Certified bond orders and spin correlations of [5]radialene in the Hubbard model

The molecule is C₁₀H₁₀, with the SMILES C=C1C(=C)C(=C)C(=C)C1=C. Its 10 carbons, numbered in that order, have one π orbital each, and the 10 bonds are 1–2–3–4, 5–6, 7–8, 9–10, 2–9, 3–5, 5–7 and 7–9. The Hamiltonian is H = −t Σ hᵢⱼ + U Σ nᵢ↑nᵢ↓, where hᵢⱼ = Σσ (c†ᵢσ cⱼσ + h.c.) hops along a bond. Here t = 1 and U = 4, so energies are in units of t.

Consider the lowest state of this finite lattice model with 10 π electrons and total spin S = Sᶻ = 0, or the equal mixture if there are several. We bound its expectation values of eight local operators X, such as h₁₂, n₁↑n₁↓ and S₁·S₂. A bond's order is ⟨hᵢⱼ⟩/2.

Bounds are rounded outwards (lower ones down, upper ones up). Ratios and percentages come from the printed numbers.

The Hückel levels are −2.414, −1.356 (twice), −0.477 (twice), 0.414, 0.738 (twice) and 2.095 (twice), so 10 free electrons close a shell below a gap of 0.891. A Lanczos vector of spin 0 over 63,504 determinants shows that the lowest singlet has ⟨H⟩ ≤ −5.5849, against −4.2673 for the best determinant found, a correlation energy of 1.3176. So that singlet's ⟨X⟩ lies between the least and greatest values over all moments that obey its ceiling on ⟨H⟩, make ⟨A†B⟩ a positive semidefinite matrix, and have ⟨A†Z⟩ = 0 for Z = Σnᵢ − 10 and the total Sᶻ and S⁺. They are also invariant under spin rotations and the 10 permutations of the atoms that preserve H. A and B run over 1, cᵢσ, nᵢ, nᵢ↑nᵢ↓, cᵢ↑cᵢ↓ and the spins Sᵢ and the families below, together with adjoints, spin-rotated images and i ↔ j.

level | added | moments | ⟨H⟩ ≥ | room under the ceiling | room/correlation energy | seconds for all X
1 | nᵢ↓cᵢ↑ on the 10 atoms | 66 | −6.4088 | 0.8239 | 63% | 1.4
2 | Sᶻᵢcⱼ↑ + S⁻ᵢcⱼ↓ on the 10 bonds; Sᶻᵢcₖ↑ + S⁻ᵢcₖ↓ on the 15 pairs i, k two bonds apart | 252 | −5.7280 | 0.1431 | 11% | 10
3 | c†ⱼ↓cᵢ↑cᵢ↓ on the 10 bonds; c†ᵢσ cⱼσ′ and cᵢσ cⱼσ′ on the 10 bonds; nᵢcⱼ↑ on the 10 bonds | 545 | −5.6931 | 0.1082 | 8.2% | 54
4 | stationarity conditions, ⟨[H, A†B]⟩ = 0, true of any eigenstate, for A and B of the form cᵢ↑ or nᵢ↓cᵢ↑ | 545 | −5.6891 | 0.1042 | 7.9% | 52

Each end of each interval on ⟨X⟩ has its own verified certificate.

X | free electrons | level 1 | level 2 | level 3 | level 4 | symmetry-averaged trial state
h₁₂ | 1.669 | [0.56, 1.61] | [0.93, 1.43] | [0.975, 1.402] | [1.057, 1.314] | 1.247
h₂₃ | 0.763 | [0.34, 1.10] | [0.48, 0.89] | [0.502, 0.850] | [0.557, 0.779] | 0.628
h₁₂ − h₂₃ | 0.906 | [−0.46, 1.15] | [0.10, 0.89] | [0.166, 0.854] | [0.285, 0.754] | 0.619
n₁↑n₁↓ | 0.246 | [0.003, 0.168] | [0.033, 0.115] | [0.0380, 0.1083] | [0.0584, 0.0813] | 0.0730
n₂↑n₂↓ | 0.254 | [0.032, 0.221] | [0.076, 0.165] | [0.0810, 0.1577] | [0.1073, 0.1297] | 0.1165
S₁·S₂ | −0.261 | [−0.70, 0.70] | [−0.57, −0.33] | [−0.556, −0.362] | [−0.534, −0.390] | −0.492
S₁·S₃ | −0.00002 | [−0.69, 0.57] | [−0.034, 0.151] | [−0.001, 0.147] | [0.002, 0.142] | 0.086
S₂·S₃ | −0.055 | [−0.55, 0.68] | [−0.227, −0.039] | [−0.217, −0.055] | [−0.207, −0.060] | −0.121

Level 1 proves that the interaction lowers ⟨n₁↑n₁↓⟩ and that the interaction lowers ⟨n₂↑n₂↓⟩. Level 2 proves that bond 1–2 has a higher order than 2–3 and that the interaction lowers ⟨S₁·S₂⟩. Level 4 proves that the spins on atoms 1 and 3 are ferromagnetically correlated. Subtracting level 4's intervals of h₁₂ and h₂₃ would give [0.278, 0.757], 1.02 times as wide as bounding the difference itself. Stationarity narrows the intervals by 5% for S₁·S₃ up to 71% for n₂↑n₂↓.

A worse trial state raises the ceiling. At level 3 the interval for h₂₃ then grows like this:

ceiling raised by | room | interval | width/√room
0 | 0.1082 | [0.502, 0.850] | 1.1
0.1 | 0.2082 | [0.429, 0.907] | 1.0
0.3 | 0.4082 | [0.324, 0.980] | 1.0
2 | 2.1082 | [−0.102, 1.191] | 0.89

From the first row to the third, the width goes as the room to the power 0.48, near the ½ expected if the least energy at fixed ⟨X⟩ is quadratic in ⟨X⟩.